4 fermions (3 up, 1 down) with Coulomb and harmonic forces in 2D

In the 2D continuum (ħ = 1), 4 fermions (3 up, 1 down) have H = Σ pᵢ²/2 + Σ (−1/rᵢⱼ + rᵢⱼ²/10), with 6 pairs. Bound the lowest energy E at zero total momentum.

Final and intermediate bounds are rounded outwards (lower ones down, upper ones up), with their coefficients rounded in the safe direction. Gaps come from the printed numbers.

1. Hall and Post's identity. At zero total momentum Σ pᵢ² = Σ (pᵢ − pⱼ)²/4, so H is 1/2 of a sum over pairs of h = −∇² − 2/r + r²/5. Total spin at least 1 makes at least 3·4·2/8 + 1 = 4 of the 6 pairs triplets on average, and those are odd in r. Odd levels lie higher, so that least number is the worst case.

2. A Coulomb envelope. Positive powers of r are convex in 1/r, so they lie above their tangents, and −∇² − g/r ≥ −g²/(2ℓ + 1)² at angular momentum ℓ.
Touching at r = 0.2, h ≥ −∇² + 0.024 − 2.0032/r ≥ 0.024 − 2.0032²/1 ≥ −3.989 for even pairs.
Touching at r = 1.4, h ≥ −∇² + 1.176 − 3.0976/r ≥ 1.176 − 3.0976²/9 ≥ 0.109 for odd pairs.
So E ≥ (−3.989) + 2·0.109 ≥ −3.78.

3. Local energies. If φu > 0 and Q = r(h − ε)(φu)/φ ≥ 0, then h ≥ ε at that angular momentum, by Barta's inequality. The polynomial u is the series solution of Q = 0, cut off and rounded down.
Even pairs are lowest at ℓ = 0.
ε = −5.1, φ = exp(−2.1r − 0.11r²): Q = −ru″ − (1 − 4.2r − 0.44r²)u′ + (0.1 + 1.13r − 0.924r² + 0.1516r³)u.
Then u = 1 + 0.1r gives Q ≥ 1.56r − 0.767r² + 0.0592r³ + 0.0151r⁴ ≥ r(r − 3.1)²(0.152 + 0.0151r), term by term.
ε = −3.956, φ = exp(−2.1r − 0.11r²): Q = −ru″ − (1 − 4.2r − 0.44r²)u′ + (0.1 − 0.014r − 0.924r² + 0.1516r³)u.
Then u = 1 + 0.1r + 0.104r² gives Q ≥ 0.0026r² + 0.1492r³ − 0.08094r⁴ + 0.01576r⁵ ≥ 0, as 0.08094² ≤ 4·0.1492·0.01576.
Odd pairs are lowest at ℓ = 1.
ε = 0.35, φ = r·exp(−0.94r − 0.11r²): Q = −ru″ − (3 − 1.88r − 0.44r²)u′ + (0.82 − 0.3536r − 0.4136r² + 0.1516r³)u.
Then u = 1 + 0.27r gives Q ≥ 0.01 + 0.375r − 0.391r² + 0.0399r³ + 0.0409r⁴ ≥ r(r − 1.5)²(0.162 + 0.0409r), term by term.
ε = 0.436, φ = r·exp(−0.94r − 0.17r²): Q = −ru″ − (3 − 1.88r − 0.68r²)u′ + (0.82 + 0.0404r − 0.6392r² + 0.0844r³)u.
Then u = 1 + 0.273r + 0.0971r² gives Q ≥ 0.001 + 0.0007r + 0.002187r² + 0.04587r³ − 0.03903r⁴ + 0.008195r⁵ ≥ r²(r − 2.4)²(0.000306 + 0.008195r), term by term.
The first polynomials give E ≥ (−5.1) + 2·0.35 = −4.4, and the last E ≥ (−3.956) + 2·0.436 ≥ −3.09.

4. A trial state. Fill the unit oscillator's orbitals, labelled by right and left circular quanta: (0,0) (1,0) (0,1) for spin up; (0,0) for spin down. The pair distribution follows from the form factors ⟨a|e^(ik·r)|b⟩, quoted without e^(−x/2), where x = k²/2. Each mode contributes the Laguerre polynomial Lₙ(y) on the diagonal, and the squared modulus (m!/n!)y^(n−m)[Lₘ^(n−m)(y)]² between m < n quanta, with y = x/2. The squared form factors between different orbitals are x/2 for (0,0)(1,0), (0,0)(0,1); x²/4 for (1,0)(0,1).
The diagonal form factors sum to 4 − x, whose square is 16 − 8x + x².
Exchange removes the sum of all squared moduli, 3 + x² (spin up) and 1 (spin down).
Halving the rest, Σ⟨e^(ik·rᵢⱼ)⟩ = (6 − 4x)e^(−x). By Fourier transformation, xʲe^(−x) adds to ⟨rˢ⟩ the Gaussian's value times (−s/2)(1 − s/2)…(j − 1 − s/2).
In Σ⟨1/rᵢⱼ⟩ the powers of x count as 1, 1/2 times √(π/2), which gives (6 − 2)·√(π/2) ≥ 5.0132.
In Σ⟨rᵢⱼ²⟩ the powers of x count as 1, −1 times 2, which gives (6 + 4)·2 = 20.
No particle can lose a quantum, so the centre of mass is in its ground state, and the relative motion has the oscillator energy 2 + 3 = 5, half of it kinetic.

5. The upper bound. Stretching that state by t gives ⟨H⟩ ≤ 5/(2t²) − 5.0132/t + 2t². At t = 0.75, E ≤ −1.11.

Result: −3.09 ≤ E ≤ −1.11. Relative to the trial state's kinetic energy, (5/2)/0.75² ≈ 4.44, the gaps are 60.1% (Coulomb envelope), 74.1% (first polynomial) and 44.6% (last polynomial). The pair's numerical solution, which guided each ε, would give −3.04 (uncertified).

Second case. 4 fermions (3 up, 1 down) have H = Σ pᵢ²/2 + Σ (−1/rᵢⱼ + rᵢⱼ²/2), with 6 pairs.

1. Hall and Post's identity. At zero total momentum Σ pᵢ² = Σ (pᵢ − pⱼ)²/4, so H is 1/2 of a sum over pairs of h = −∇² − 2/r + r². Total spin at least 1 makes at least 3·4·2/8 + 1 = 4 of the 6 pairs triplets on average, and those are odd in r.

2. A Coulomb envelope.
Touching at r = 0.2, h ≥ −∇² + 0.12 − 2.016/r ≥ 0.12 − 2.016²/1 ≥ −3.945 for even pairs.
Touching at r = 1, h ≥ −∇² + 3 − 4/r ≥ 3 − 4²/9 ≥ 1.222 for odd pairs.
So E ≥ (−3.945) + 2·1.222 ≥ −1.51.

3. Local energies.
Even pairs are lowest at ℓ = 0.
ε = −4.4, φ = exp(−2.1r − 0.25r²): Q = −ru″ − (1 − 4.2r − r²)u′ + (0.1 + 0.99r − 2.1r² + 0.75r³)u.
Then u = 1 + 0.1r gives Q ≥ 1.42r − 1.91r² + 0.54r³ + 0.075r⁴ ≥ r(r − 1.375)²(0.74625 + 0.075r), term by term.
ε = −3.693, φ = exp(−2.4r − 0.25r²): Q = −ru″ − (1 − 4.8r − r²)u′ + (0.4 − 1.067r − 2.4r² + 0.75r³)u.
Then u = 1 + 0.4r + 0.253r² gives Q ≥ 0.001r + 0.1032r² + 0.02604r³ − 0.3072r⁴ + 0.1897r⁵ ≥ r²(r − 1.04)²(0.08737 + 0.1897r), term by term.
Odd pairs are lowest at ℓ = 1.
ε = 1.96, φ = r·exp(−0.7r − 0.4r²): Q = −ru″ − (3 − 1.4r − 1.6r²)u′ + (0.1 + 0.75r − 1.12r² + 0.36r³)u.
Then u = 1 + 0.0333r gives Q ≥ 0.0001 + 0.7999r − 1.042r² + 0.3227r³ + 0.01198r⁴ ≥ r(r − 1.491)²(0.35842 + 0.01198r), term by term.
ε = 2.01, φ = r·exp(−1.2r − 0.4r²): Q = −ru″ − (3 − 2.4r − 1.6r²)u′ + (1.6 − 0.25r − 1.92r² + 0.36r³)u.
Then u = 1 + 0.533r + 0.235r² gives Q ≥ 0.001 + 0.002r + 0.3035r² + 0.02989r³ − 0.2594r⁴ + 0.0846r⁵ ≥ r²(r − 1.985)²(0.076462 + 0.0846r), term by term.
ε = 2.067, φ = r·exp(−1.2r − 0.4r²): Q = −ru″ − (3 − 2.4r − 1.6r²)u′ + (1.6 − 0.307r − 1.92r² + 0.36r³)u.
Then u = 1 + 0.5333r + 0.2282r² + 0.01533r³ gives Q ≥ 0.0001 + 0.0006r + 0.0000869r² + 0.13115r³ − 0.17728r⁴ + 0.052718r⁵ + 0.0055188r⁶ ≥ r³(r − 1.382)²(0.067971 + 0.0055188r), term by term.
The first polynomials give E ≥ (−4.4) + 2·1.96 = −0.48, and the last E ≥ (−3.693) + 2·2.067 ≥ 0.44.

4. A trial state. As in the last case.

5. The upper bound. Stretching that state by t gives ⟨H⟩ ≤ 5/(2t²) − 5.0132/t + 10t². At t = 0.57, E ≤ 2.15.

Result: 0.44 ≤ E ≤ 2.15. Relative to the trial state's kinetic energy, (5/2)/0.57² ≈ 7.69, the gaps are 47.6% (Coulomb envelope), 34.2% (first polynomial) and 22.2% (last polynomial). The pair's numerical solution would give 0.49 (uncertified).